³⁷Ar in Elliott's model with spin–orbit coupling and pairing: Casimir bounds

³⁷Ar is modelled as ten protons and eleven neutrons in the sd shell, a finite basis of six oscillator orbitals, outside ¹⁶O. In MeV,
H = −0.05 Q·Q − Σl·s − 0.2 P,
where Q = Σ √(16π/5) r²Y₂ is Elliott's quadrupole operator within the shell (oscillator length 1), Σl·s is the spin–orbit coupling, and P is isovector pairing, which has the eigenvalue 6 on one fully coherent L = S = 0 pair. Bound the ground-state energy E.

Bounds are rounded outwards (lower ones down, upper ones up). Gaps come from the printed numbers.

E is at least the sum of the terms' separate minima, which group theory bounds. Q·Q = 4C − 3L(L + 1) ≤ 4C, with the SU(3) Casimir C = λ² + μ² + λμ + 3λ + 3μ. The orbital symmetry is a Young diagram of 21 boxes, with at most four columns (for the four spin–isospin states). Its greatest C comes from giving its rows to orbitals (n_z, n_x, n_y) in an extreme order, with λ = Σ(n_z − n_x) and μ = Σ(n_x − n_y). For [4 4 4 4 4 1],
4·(2,0,0) + 4·(1,1,0) + 4·(1,0,1) + 4·(0,2,0) + 4·(0,1,1) + (0,0,2) = (16, 16, 10), so (λ, μ) = (0, 6) and C = 54.
The three diagrams are:
diagram | quanta | (λ, μ) | C | −0.2 C
[4 4 4 4 4 1] | (16, 16, 10) | (0, 6) | 54 | −10.8
[4 4 4 4 3 2] | 4·(2,0,0) + 4·(1,1,0) + 4·(1,0,1) + 4·(0,2,0) + 3·(0,1,1) + 2·(0,0,2) = (16, 15, 11) | (1, 4) | 36 | −7.2
[4 4 4 3 3 3] | 4·(2,0,0) + 4·(1,1,0) + 4·(1,0,1) + 3·(0,2,0) + 3·(0,1,1) + 3·(0,0,2) = (16, 13, 13) | (3, 0) | 18 | −3.6

Next, l·s is 1 in d5/2, 0 in s1/2 and −3/2 in d3/2. Filling in that order with protons and with neutrons, Σl·s ≤ [6·1 + 2·0 + 2·(−3/2)] + [6·1 + 2·0 + 3·(−3/2)] = 9/2. The SO(5) quasi-spin Casimir gives P = (21 − v)(9 − v)/8 + [t(t + 1) − T(T + 1)]/2, when v nucleons of isospin t are unpaired. For T ≥ 1/2, its greatest values are 20 at (v, t, T) = (1, 1/2, 1/2), 37/2 at (1, 1/2, 3/2), 27/2 at (3, 1/2, 1/2) and 27/2 at (3, 3/2, 3/2). Together, E ≥ −10.8 − 1·(9/2) − 0.2·20 = −19.3 MeV.

The density-matrix conditions DQG (⟨O†O⟩ ≥ 0 for O quadratic in the nucleon operators) and T1, T2 (⟨O†O + OO†⟩ ≥ 0 for cubic O), averaged over isospin with ⟨T²⟩ ≥ 3/4, treat the terms together. The caps Q·Q ≤ 216, Σl·s ≤ 9/2 and P ≤ 20 can be added to them. Gaps to the best upper bound are shares of the quadrupole energy's cap, 10.8 MeV, and the relaxations' means are uncertified.
method | bound | gap | ⟨Q·Q⟩ | ⟨Σl·s⟩ | ⟨P⟩ | time
separate minima | ≥ −19.30 | 39% | – | – | – | –
DQG | ≥ −16.16 | 10% | 195.01 | 2.11 | 21.45 | 70 ms
DQG, caps | ≥ −15.97 | 8.3% | 191.52 | 2.39 | 20.00 | 80 ms
DQG, T1, T2 | ≥ −15.98 | 8.4% | 194.96 | 2.11 | 20.61 | 0.8 s
DQG, T1, T2, caps | ≥ −15.94 | 8.1% | 192.72 | 2.30 | 20.00 | 0.7 s
Hartree–Fock | ≤ −13.22 | – | 158.52 | 2.30 | 15.00 | 80 ms
diagonalization | ≤ −15.07 | – | 200.22 | 1.65 | 17.08 | 70 ms

The DQG optimum exceeds P's cap by 1.45. Adding one cap alone raises its bound to −15.97 for P, and the others change nothing to these digits. With T1 and T2, the optimum exceeds P's cap by 0.61. In the best trial state, the terms fall short of their caps by 0.05·(216 − 200.22) ≈ 0.79 MeV (Q·Q), 1·(4.5 − 1.65) ≈ 2.85 MeV (Σl·s) and 0.2·(20 − 17.08) ≈ 0.58 MeV (P). In all, −15.94 ≤ E ≤ −15.07 MeV, with the lower bound from the row for DQG, T1, T2 and caps, whose own certificate isn't printed. Since no other term can pass its cap, the ground state has ⟨Q·Q⟩ ≥ (15.07 − 1·(9/2) − 0.2·20)/0.05 ≥ 131.